³⁵Cl in the s1/2–d3/2 shell model with a contact force

³⁵Cl is modelled as three protons and four neutrons outside an inert ²⁸Si core, in the finite basis of the orbits 1s1/2 and 0d3/2 at ε = 0 and 1.3 MeV. They interact only through the contact force −C b³ δ(r₁ − r₂), for oscillator orbitals of length b, with C = 100 MeV for pairs of isospin 0 and 60 MeV for isospin 1. Bound the ground-state energy E, the lowest of 62 levels.

Bounds are rounded outwards (lower ones down, upper ones up). Gaps come from the printed numbers, and each set of other percentages is rounded to sum to 100%, counting any unlisted rest.

Diagonal elements of the interaction V, in MeV:
s1/2–s1/2, J = 0, 1: −2.44, −4.07
s1/2–d3/2, J = 1, 2: −1.98, −1.19 (T = 0) and 0, −0.48 (T = 1)
d3/2–d3/2, J = 0…3: −2.00, −2.00, −0.40, −2.00
Between J = 0 pairs in s1/2, d3/2, V ≈ [−2.44, −0.84; −0.84, −2.00].

Average over all determinants of protons (s1/2)² (d3/2)¹, neutrons (s1/2)² (d3/2)². Pair counts times means of the unrounded V, isospin 0 then 1, are 3·(−4.0676) + 3·(−2.4405) for s1/2–s1/2, 3·(−1.4881) + 9·(−0.2976) for s1/2–d3/2 and 1.25·(−2.0000) + 1.75·(−0.6667) for d3/2–d3/2. With Σε = 3.9, this centroid gives E ≤ −26.43.

H is the sum over 21 pairs of V + (ε₁ + ε₂)/6, whose lowest eigenvalues, with their (J, T), are at least −4.248 (1, 0), −2.953 (0, 1), −2.664 (1, 0) and −1.567 (3, 0). So E ≥ 21·(−4.248) ≥ −89.21. By Sasaki's bound one pair state holds at most (7 − 1)/2 = 3 pairs, so filling the multiplets gives E ≥ 9·(−4.248) + 9·(−2.953) + 3·(−2.664) ≥ −72.81.

Minimizing ⟨H⟩ over two-body density matrices that obey necessary conditions gives a lower bound. Coupled to good angular momentum, the matrix has 15 entries, with ⟨T²⟩ ≥ 3/4. D, Q and G require ⟨O†O⟩ ≥ 0 for O = aa, a†a† and a†a, and T1 and T2 require ⟨O†O + OO†⟩ ≥ 0 for a†a†a† and a†a†a, in blocks labelled by the rank and isospin of O. Where a row's optimum clearly violates a block not yet imposed, one is named.
conditions | blocks, largest size | E ≥ | gap | violated eigenvalue | time
D | 6, 3 | −71.72 | 1827% | G(1, 0): −2.5 | 20 ms
DQ | 12, 3 | −39.58 | 460% | G(1, 0): −1.3 | 20 ms
DG | 14, 4 | −30.70 | 82% | Q(1, 0): −0.028 | 30 ms
DQG | 20, 4 | −30.61 | 78% | T2(3/2, 1/2): −0.053 | 30 ms
+T1 | 27, 5 | −30.05 | 54% | T2(3/2, 1/2): −0.034 | 40 ms
+T2 | 36, 17 | −29.63 | 36% | – | 0.1 s
From above, Hartree–Fock (80 ms) gives −27.70 and diagonalization (62 states, 10 ms) gives −28.78. So −29.63 ≤ E ≤ −28.78 MeV, with the lower bound from the +T2 row, whose own certificate isn't printed. Gaps to that upper bound are shares of 2.35 MeV, the trial state's gain below the centroid.

In the trial state, the DQG certificate's squares make up its gap of 1.83 MeV (G 92%, Q 8%). Of its 8 G blocks, these matter most. Listed, from unrounded values, are the lowest eigenvalue at the DQ optimum, the MeV lost if the block is dropped, its squares' value in the trial state, and the main transitions in its leading square.
block | eigenvalue | loss | value | transitions
(1, 0) | −1.30 | 2.1 | 0.65 | 63% s1/2→s1/2, 25% d3/2→s1/2, 11% d3/2→d3/2
(3, 0) | −0.42 | 0.15 | 0.38 | 100% d3/2→d3/2
(1, 1) | −0.42 | 0.13 | 0.44 | 66% d3/2→s1/2, 21% d3/2→d3/2, 9% s1/2→s1/2
(2, 0) | −0.50 | 0.069 | 0.13 | 90% d3/2→s1/2, 10% s1/2→d3/2
(0, 1) | −0.06 | 0.064 | 0.08 | 99% s1/2→s1/2

The orbits' occupations (uncertified), and the number of pairs in the fullest J = 0 isotriplet, with I the total spin:
optimum | s1/2 | d3/2 | pairs | ⟨I²⟩
DQ | 3.00 | 4.00 | 6.26 | −39.3
DQG | 3.75 | 3.25 | 3.01 | 0.02
+T1 | 3.85 | 3.15 | 2.95 | 1.0
+T2 | 3.87 | 3.13 | 2.89 | 0.7
Hartree–Fock | 3.98 | 3.02 | 2.97 | 6.8
diagonalization | 3.94 | 3.06 | 2.94 | 3.8

Neighbouring nuclei, with the same H, have these two lower bounds and upper bound:
nucleus | DQG | +T2, proton number fixed exactly | E ≤
³³Cl | −22.28 | −20.95 | −20.90
³⁴Cl | −26.69 | −24.43 | −24.11
³⁵Cl | −30.61 | −29.02 | −28.78
³⁶Cl | −33.42 | −31.32 | −31.25
For ³⁵Cl itself, fixing the proton number sharpens the result to E ≥ −29.02 MeV. Removing a neutron from ³⁵Cl changes E by 4.35 to 4.91 MeV. E(³⁴Cl) + E(³⁶Cl) − 2E(³⁵Cl) is between 1.81 and 2.68, so ³⁵Cl lies below its neighbours' mean.